Band bottom of a rhombohedral array of quantum dots with space group R3̄m

A particle in the infinite continuum has H = −∇²/(4π²) + V. The cell is spanned by two unit vectors 120° apart and a perpendicular one of length 3, with extra translations (2/3, 1/3, 1/3) and (1/3, 2/3, 2/3). With centres in fractional coordinates, V = −0.3 in a ball of radius 0.35 centred at (0, 0, 0); and V = 0 elsewhere. Bound its least energy E₀.

Bounds are rounded outwards (lower ones down, upper ones up), and each term in a sum's upper bound is rounded up. Percentage widths come from the printed numbers.

The balls fill f = 3×(4π/3)×0.35³/(3×√3/2) ≈ 0.2073777 of the cell. So ⟨V⟩ ≈ −0.0622133, its variance is σ² ≈ 0.014793, and −0.3 ≤ E₀ ≤ −0.06221. Wave vectors are listed in the reciprocal basis, so exp(2πi G·r) is periodic for integers G = (h, j, l) with j + l − h divisible by 3, and |G|² = (4/3)[h² + hj + j² + (1/12)l²]. The ground state is periodic, and every wave but the constant has kinetic energy t = |G|² ≥ 1. Temple's bound is ⟨V⟩ − σ²/(1 − 0.3 − ⟨V⟩) ≥ −0.0817. Capping all those t at 1 lowers H to 1 + V minus the projector on the constant. So E is a lower bound if 1 + V − E is positive, with harmonic mean at least 1. At E = −0.07979 that mean is 1/(0.2073777/0.77979 + 0.7926223/1.07979) ≈ 1.000007.

The Fourier coefficients are V(G) = V f F S, where F = 3(sin x − x cos x)/x³ at x = 2π|G| × radius, and S is the mean of exp(−2πi G·r) over the centres. Let w sum |V(G)|² over a set of equivalent G, so that by Parseval the w total σ². Off the constant, H ≥ t − 0.3, so by the Schur complement any E below 0.7 with Σ w/(t − 0.3 − E) ≤ ⟨V⟩ − E is a lower bound. Try E = −0.07255, with F and w calculated from unrounded values:

G | count | t | x | F | S | w | w/(t − 0.22745) ≤
(0, 0, 3) | 2 | 1 | 2.20 | 0.593 | 1 | 0.0027206 | 0.003522
(1, 0, 1) | 6 | 13/9 | 2.64 | 0.455 | 1 | 0.004805 | 0.003949
(0, 1, 2) | 6 | 16/9 | 2.93 | 0.366 | 1 | 0.003112 | 0.002008
(1, 0, 4) | 6 | 28/9 | 3.88 | 0.113 | 1 | 0.000297 | 0.000103
(1, 1, 0) | 6 | 4 | 4.40 | 0.014 | 1 | 4.81×10⁻⁶ | 0.000002
(0, 0, 6) | 2 | 4 | 4.40 | 0.014 | 1 | 1.60×10⁻⁶ | 0.000001
(0, 1, 5) | 6 | 37/9 | 4.46 | 0.005 | 1 | 6.00×10⁻⁷ | 0.000001
(1, 1, 3) | 12 | 5 | 4.92 | −0.050 | 1 | 0.000116 | 0.000025

The remaining 0.00374, or 25% of σ², has t ≥ 49/9 and adds at most 0.000717. The total, 0.010328, is under ⟨V⟩ − E ≥ 0.010336, so E₀ ≥ −0.07255, which beats −0.07979.

In real space, cut out a ball of radius 0.5 around each dot, with a free (Neumann) wall, which can only lower the energy. These don't overlap, and H ≥ 0 between them. At E = −0.11051 the radial solution sin(qr)/r has q ≈ 2.7351, no node, and u′/u ≈ −0.9312 at r = 0.35. The outer solution, with decay rate 2.0887 and no slope at the wall, has the lower value −0.9314 there. Joined, they make a positive u with Hu ≥ Eu, so E₀ ≥ −0.11051, which is no better than −0.07255.

Now keep all waves below t = Λ, and write [g] for a function's matrix in them. Schur's bound subtracts ([V²] − [V]²)/(Λ − 0.3 − E) from [V]. Capping the kinetic energy at Λ replaces [V] by [1/(Λ + V − E)]⁻¹ − Λ + E, since a positive g is at least [1/g]⁻¹. Either way, E is a lower bound if t plus that matrix has no eigenvalue below E.

waves | Λ | Ritz (upper) | Schur | capped | width/(⟨V⟩ − E₀) | time
1 | 1 | −0.062 | −0.082 | −0.080 | 199% | 3 ms
15 | 28/9 | −0.0708 | −0.0725 | −0.0724 | 18% | 5 ms
53 | 52/9 | −0.07101 | −0.07175 | −0.07173 | 8.0% | 9 ms
139 | 12 | −0.07120 | −0.07143 | −0.07143 | 2.5% | 30 ms
405 | 208/9 | −0.071251 | −0.071331 | −0.071330 | 0.87% | 0.3 s
1009 | 385/9 | −0.071263 | −0.071298 | −0.071297 | 0.38% | 2.5 s

So −0.071297 ≤ E₀ ≤ −0.071263. The table's percentages take ⟨V⟩ − E₀ as 0.0090497. From 139 waves on, the width falls about as Λ^−1.5. The Ritz state has kinetic energy 0.010, and 27% of its weight in the balls, which fill 21%.

Second-order perturbation theory has Σw/t ≈ 0.002721 + 0.003327 + 0.001751 + 0.000095 + 0.000001 + 4×10⁻⁷ + 1×10⁻⁷ + 0.000023, plus at most 0.000687. Its energy, in [−0.07082, −0.07013], is provably too high.

At other strengths:

V scaled by | ⟨V⟩ | capped, one wave | E₀ from 405 waves
−1 | 0.06221 | 0.04976 | [0.054804, 0.054868]
0.25 | −0.01555 | −0.01652 | [−0.016081, −0.016075]
1 | −0.06221 | −0.07979 | [−0.071330, −0.071251]
4 | −0.24885 | −0.60878 | [−0.4362, −0.4345]